Spin conditions in density-matrix bounds: thiirene (C₂H₂S) with C–S at 2.2 Å, (8e, 7o)

The model geometry is planar C2v, with these bond lengths in Å: C1–C2 1.28; each C–S 1.84; C1–H1, C2–H2 1.08. Angle: H1–C1–C2 152°. From there C1–S and C2–S are set to 2.2 Å, with the other exactly given coordinates fixed. H is the Coulomb Hamiltonian of 8 electrons in the 7 natural orbitals of a CASSCF/cc-pVDZ solution, averaged equally over ³B₁ and ¹A₁, with 11 inner orbitals (7 a₁, 1 b₁, 3 b₂) kept full. This finite model is defined by its integrals in double precision, and its lower bounds say nothing about the continuum.

Orbitals (C2v labels; main atomic weights):
1 (b₂): on S; S 3p 82%, C 2p 15%
2 (b₁): π(C1–C2); C 2p 92%
3 (a₁): σ(C–S); C 2p 58%, S 3p 36%
4 (b₁): S 3pπ
5 (a₁): σ*(C–S); S 3p 63%, C 2p 28%
6 (b₂): mixed; C 2p 68%, S 3p 19%
7 (a₂): π*(C1–C2); C 2p 100%

The determinant Φ with occupations |2221100⟩ and unpaired spins up lies at −474.2229 hartree. E is H's lowest triplet eigenvalue, in millihartree (mEh) from there, and −E will be called the correlation energy. How much does each way of imposing the spin tighten the lower bound, and can the bounds order the triplet and the singlet of this H?

Energy bounds are rounded outwards (lower ones down, upper ones up). The gaps and percentages that follow come from the printed numbers.

⟨H⟩ is linear in the one- and two-electron density matrices (the moments), so its minimum under conditions that every state obeys is a lower bound, here certified in interval arithmetic. The minimizing moments are called the optimum. With annihilators a, occupations n = a†a and their total N, ⟨B†B⟩ ≥ 0 for any linear combination B of monomials aa (D), a†a† (Q) or a†a (G). For aaa (T1) or a†aa (T2), the three-electron terms cancel in ⟨B†B + BB†⟩ ≥ 0. T2′ is ⟨B†B + CC†⟩ ≥ 0, where C is of type a†aa and B adds single annihilators to it.

Full CI (150 ³B₁ functions) gives a state Ψ with the leading weights |2221100⟩ 0.892, |2021102⟩ 0.019, |1211210⟩ 0.015, |2111111⟩ 0.015, |2201120⟩ 0.011, |2211020⟩ 0.010 and occupations 1.959, 1.920, 1.930, 1.005, 1.000, 0.112, 0.076. Ψ proves E ≤ −90.998 and is numerically exact, so a lower bound's gap to that is its own slack. The lowest singlet (¹A₁, led by |2222000⟩ 0.875, |1212110⟩ 0.031) is at most −157.582, the lowest quintet (⁵B₁, led by |1221110⟩ 0.806, |1211210⟩ 0.089) is at most 91.0 and the lowest septet (⁷A₂, led by |1121111⟩ 0.801, |1111211⟩ 0.199) is at most 311.0.

With only ⟨X(N − 8)⟩ = 0, for X = 1 or a†a, every spin is admitted, so the singlet caps the bound at −157.582. ⟨X(S_z − 1)⟩ = 0 admits every S ≥ 1. ⟨S²⟩ = 2 on spin-averaged moments admits mixtures, such as 5/6 singlet and 1/6 septet (5/6×0 + 1/6×12 = 2). Those trial states give 5/6×(−157.582) + 1/6×311.0 ≈ −79.5, which is above E, so this mixture does no harm. One can also fix ⟨S²⟩ together with any S_z of the triplet. In the top component, S_z = 1, which is Ψ's and has 5 ↑ and 3 ↓ electrons, ⟨S₋S₊⟩ = 2 − 1×2 = 0, so ⟨XS₊⟩ = 0 as well.

Lower bounds on E, with gaps over the correlation energy:
imposed | moments | DQG | DQG+T1 | DQG+T1+T2′ | seconds | ⟨S²⟩ at DQG
no spin | 197 | −171.8 (89%) | −164.3 (81%) | −159.0 (75%) | 0.08/0.2/0.8 | 0.05
S², averaged | 197 | −124.5 (37%) | −107.21 (18%) | −99.75 (9.6%) | 0.06/0.2/0.7 | 2.00
S_z = 1 alone | 483 | −101.39 (11%) | −95.53 (5.0%) | −92.054 (1.2%) | 0.2/0.5/3.3 | 2.03
S², S_z = 0 | 483 | −124.5 (37%) | −106.87 (17%) | −99.31 (9.1%) | 0.2/0.4/2.8 | 2.00
S², S_z = 1, S₊ | 483 | −101.08 (11%) | −95.44 (4.9%) | −92.040 (1.1%) | 0.2/0.6/3.0 | 2.00

The top component closes 70% of the averaged DQG gap. In a true triplet, the projection theorem gives that component's n↑, n↓ = n/2 ± 1/2 ⟨s·S⟩ for an orbital with occupation n and spin s. At the DQG optima (uncertified):
orbital | n↑, n↓ in Ψ | top component | averaged n | averaged ⟨s·S⟩ | implied n↑, n↓
1 | 0.979, 0.980 | 0.973, 0.955 | 1.864 | 0.145 | 1.005, 0.860
2 | 0.968, 0.952 | 0.964, 0.942 | 1.864 | 0.108 | 0.986, 0.878
3 | 0.979, 0.951 | 0.976, 0.945 | 1.891 | 0.034 | 0.963, 0.929
4 | 0.995, 0.010 | 0.992, 0.034 | 1.399 | 0.720 | 1.060, 0.340
5 | 0.978, 0.022 | 0.965, 0.034 | 0.629 | 0.696 | 0.663, −0.034
6 | 0.064, 0.047 | 0.074, 0.049 | 0.204 | 0.168 | 0.186, 0.018
7 | 0.037, 0.038 | 0.055, 0.041 | 0.149 | 0.130 | 0.140, 0.010
No triplet has n₁↑ = 1.005, n₄↑ = 1.060 or n₅↓ = −0.034.

With S_z = 1 alone, the DQG optimum breaks ⟨XS₊⟩ = 0 for X = a†₅↓a₅↑.
term of XS₊ | Ψ | that optimum
a†₁↑a†₅↓a₅↑a₁↓ | 0.002 | 0.005
a†₂↑a†₅↓a₅↑a₂↓ | 0.000 | −0.001
a†₃↑a†₅↓a₅↑a₃↓ | 0.000 | −0.004
a†₄↑a†₅↓a₅↑a₄↓ | −0.001 | 0.001
n₅↓ − n₅↑n₅↓ | 0.001 | 0.010
a†₅↓a†₆↑a₆↓a₅↑ | −0.001 | 0.000
a†₅↓a†₇↑a₇↓a₅↑ | 0.000 | 0.005
sum | 0.001 (0 before rounding) | 0.016

Even in the top component, the DQG optimum violates T1, for example on orbitals 2 [π(C1–C2)], 4 [S 3pπ] and 7 [π*(C1–C2)]. Take B₁ = a₇↓a₇↑a₄↓ and B₂ = a₄↓a₂↓a₂↑ (braces are anticommutators).
rounded mean of | Ψ | DQG
{B₁†, B₁} = n₄↓n₇↑n₇↓ + (1−n₄↓)(1−n₇↑)(1−n₇↓) = 1 − n₄↓ − n₇↑ − n₇↓ + n₄↓n₇↑ + n₄↓n₇↓ + n₇↑n₇↓ | 0.939 | 0.945
{B₂†, B₂} = n₂↑n₂↓n₄↓ + (1−n₂↑)(1−n₂↓)(1−n₄↓) | 0.023 | 0.009
{B₁†, B₂} = [n₄↓ + (1−n₄↓)]a†₇↑a†₇↓a₂↓a₂↑ = a†₇↑a†₇↓a₂↓a₂↑ | −0.140 | −0.149
In the last column the cross term's size exceeds the Cauchy–Schwarz limit √(0.945×0.009) = 0.092. For B = B₁ + 5B₂, ⟨B†B + BB†⟩ = 0.945 + 25×0.009 − 10×0.149 = −0.320, against 0.114 in Ψ. Alone, this 2×2 block gives E ≥ −101.01, closing 0.7% of the gap.

There too, the DQG optimum violates T2, for example on orbitals 2 [π(C1–C2)], 4 [S 3pπ] and 7 [π*(C1–C2)]. Take B₁ = a†₂↑a₇↓a₄↓ and B₂ = a†₇↑a₄↓a₂↓.
rounded mean of | Ψ | DQG
{B₁†, B₁} = (1−n₂↑)n₄↓n₇↓ + n₂↑(1−n₄↓)(1−n₇↓) = n₂↑ − n₂↑n₄↓ − n₂↑n₇↓ + n₄↓n₇↓ | 0.942 | 0.946
{B₂†, B₂} = n₂↓n₄↓(1−n₇↑) + (1−n₂↓)(1−n₄↓)n₇↑ | 0.028 | 0.012
{B₁†, B₂} = [n₄↓ + (1−n₄↓)]a†₇↑a†₇↓a₂↓a₂↑ = a†₇↑a†₇↓a₂↓a₂↑ | −0.140 | −0.149
In the last column the cross term's size exceeds the Cauchy–Schwarz limit √(0.946×0.012) = 0.107. For B = B₁ + 5B₂, ⟨B†B + BB†⟩ = 0.946 + 25×0.012 − 10×0.149 = −0.244, against 0.242 in Ψ. Alone, this 2×2 block gives E ≥ −101.05, closing 0.3% of the gap.

With averaged moments, the DQG optimum violates T1, for example on orbitals 3 [σ(C–S)] and 5 [σ*(C–S)]. For B = a₅↓a₅↑a₃↑, {B†, B} = n₃↑n₅↑n₅↓ + (1−n₃↑)(1−n₅↑)(1−n₅↓) = 1 − n₃↑ − n₅↑ − n₅↓ + n₃↑n₅↑ + n₃↑n₅↓ + n₅↑n₅↓ has the mean 0.016 in the averaged Ψ, but −0.030 in that optimum.

The singlet is bounded with averaged moments and ⟨S²⟩ = 0. With the top component's bounds and the two trial energies, that encloses its height above the triplet.
conditions | singlet ≥ | at least | at most
DQG | −170.80 | −170.80 − (−90.998) = −79.802 | −157.582 − (−101.08) = −56.502
DQG+T1 | −163.42 | −163.42 − (−90.998) = −72.422 | −157.582 − (−95.44) = −62.142
DQG+T1+T2′ | −158.966 | −158.966 − (−90.998) = −67.968 | −157.582 − (−92.040) = −65.542
DQG proves that the singlet is the lower of the two in these orbitals, and the last rung pins the splitting to a width of 2.426, or 3.6% of the trial energies' difference.